4 to 30 fermions held together by a Coulomb-plus-linear potential in two dimensions

N identical fermions move in the two-dimensional continuum at zero total momentum, with H = Σpᵢ²/2m + Σv(rᵢⱼ) over all pairs and v(r) = r − 2/r. Units are ħ = m = 1. They have two spin states. Bound the bottom E of the spectrum when these hold 2 + 2, 3 + 2, 9 + 9 or 15 + 15 particles.

Bounds are rounded outwards (lower ones down, upper ones up), with each boson energy in the summary rounded up. Gaps come from the printed numbers.

Pairs. At zero total momentum H is the sum over pairs of ap² + v with a = 2/N (Hall–Post), so an even pair is above that operator's lowest even level, and an odd pair above its lowest odd one. Even pairs outnumber odd ones by at most Σ(column − row) over the Young diagram whose columns are the spin populations.
Stars. H is also half the sum, over each choice of a central particle, of the others moving independently around it in ap² + v with a = 1/(N − 1) (Lévy-Leblond). They must fill its levels by Pauli's rule. Let Fₙ be the sum of the lowest n states; labels such as 1p count the levels within a partial wave. A spin state with n particles then contributes [(N − n)Fₙ + nFₙ₋₁]/2.
Upper bounds come from determinants of oscillator orbitals, the lowest being exp(−r²/2s), filled in the order x, y, xx, xy, …. With Q quanta, their internal kinetic energy is (Q + (N − 1))/2s, and their potential energy is a sum of Talmi integrals Iₖ, the means of v in the densities r²ᵏ exp(−r²/2s). As v is concave in r², any tangent α + λr² lies above it, and that solvable problem bounds E from the same side (envelope theory).

N = 2 + 2. At a = 1/2 the even and odd levels are at least −7.753 and 0.295. The diagram gives 0, so at least 3 of the 6 pairs are odd, and E ≥ 3 × (−7.753) + 3 × 0.295 ≥ −22.38. At a = 1/3 the lowest states are at or above −11.835 (1s) and −0.466 (1p ×2), so E ≥ 2 F₂ + 2 F₁ = 2 × (−12.301) + 2 × (−11.835) ≥ −48.28. The determinant has Q = 2 and ⟨H⟩ = 2.5/s + (11/4)I₀ + (5/2)I₁ + (3/4)I₂. At s = 0.164, I₀, I₁, … ≈ −5.682, −2.334, −1.369, so ⟨H⟩ ≈ 15.244 − 22.487 and E ≤ −7.24. The tangent at r = 0.954 has α ≈ −2.668 and λ ≈ 1.676, so E ≤ 6α + 5√(8λ) ≤ 2.31.

N = 3 + 2. At a = 2/5 the even and odd levels are at least −9.802 and −0.110. The diagram gives −2, so at least 6 of the 10 pairs are odd, and E ≥ 4 × (−9.802) + 6 × (−0.110) ≥ −39.87. At a = 1/4 the lowest states are at or above −15.876 (1s) and −1.095 (1p ×2), so E ≥ F₃ + 3 F₂ + F₁ = 1 × (−18.066) + 3 × (−16.971) + 1 × (−15.876) ≥ −84.86. The determinant has Q = 3 and ⟨H⟩ = 3.5/s + (7/2)I₀ + (11/2)I₁ + I₂. At s = 0.137, I₀, I₁, … ≈ −6.30830, −2.69026, −1.66977, so ⟨H⟩ ≈ 25.547 − 38.545 and E ≤ −12.99. The tangent at r = 0.882 has α ≈ −2.960 and λ ≈ 2.024, so E ≤ 10α + 7√(10λ) ≤ 1.90.

N = 9 + 9. At a = 1/9 the even and odd levels are at least −35.95 and −3.68. The diagram gives −63, so at least 108 of the 153 pairs are odd, and E ≥ 45 × (−35.95) + 108 × (−3.68) ≥ −2016. At a = 1/17 the lowest states are at or above −67.98 (1s), −7.39 (1p ×2), −7.36 (2s), −2.30 (1d ×2), −2.22 (2p ×2) and −2.19 (3s), so E ≥ 9 F₉ + 9 F₈ = 9 × (−101.35) + 9 × (−99.16) ≥ −1805. The determinant has Q = 34 and ⟨H⟩ = 25.5/s + ⟨V⟩. At s = 0.0574, ⟨H⟩ ≈ 444.3 − 725.6 and E ≤ −281. The tangent at r = 0.771 has α ≈ −3.506 and λ ≈ 2.830, so E ≤ 153α + 51√(36λ) ≤ −21.

N = 15 + 15. At a = 1/15 the even and odd levels are at least −59.97 and −6.47. The diagram gives −195, so at least 315 of the 435 pairs are odd, and E ≥ 120 × (−59.97) + 315 × (−6.47) ≥ −9235. At a = 1/29 the lowest states are at or above −115.99 (1s), −12.79 (1p ×2), −12.77 (2s), −4.39 (1d ×2), −4.34 (2p ×2), −4.32 (3s), −1.91 (1f ×2), −1.83 (2d ×2) and −1.78 (3p ×2), so E ≥ 15 F₁₅ + 15 F₁₄ = 15 × (−187.16) + 15 × (−185.38) ≥ −5589. The determinant has Q = 80 and ⟨H⟩ = 54.5/s + ⟨V⟩. At s = 0.0408, ⟨H⟩ ≈ 1336 − 2232 and E ≤ −896. The tangent at r = 0.739 has α ≈ −3.690 and λ ≈ 3.154, so E ≤ 435α + 109√(60λ) ≤ −105.

Summary. The first bound puts every pair in the even level. The gap is between the best lower bound and the upper one, relative to the trial state's kinetic energy.
N | no Pauli rule | parity | stars | upper bound | gap
2 + 2 | −46.52 | −22.38 | −48.28 | −7.24 | 99% (parity)
3 + 2 | −98.02 | −39.87 | −84.86 | −12.99 | 105% (parity)
9 + 9 | −5501 | −2016 | −1805 | −281 | 343% (stars)
15 + 15 | −26087 | −9235 | −5589 | −896 | 351% (stars)
Subtracting the energy of a Gaussian state of as many bosons proves that antisymmetry costs at least −22.38 + 36.21 = 13.83 for N = 4, −39.87 + 76.55 = 36.68 for N = 5, −1805 + 4317 = 2512 for N = 18 and −5589 + 20484 = 14895 for N = 30.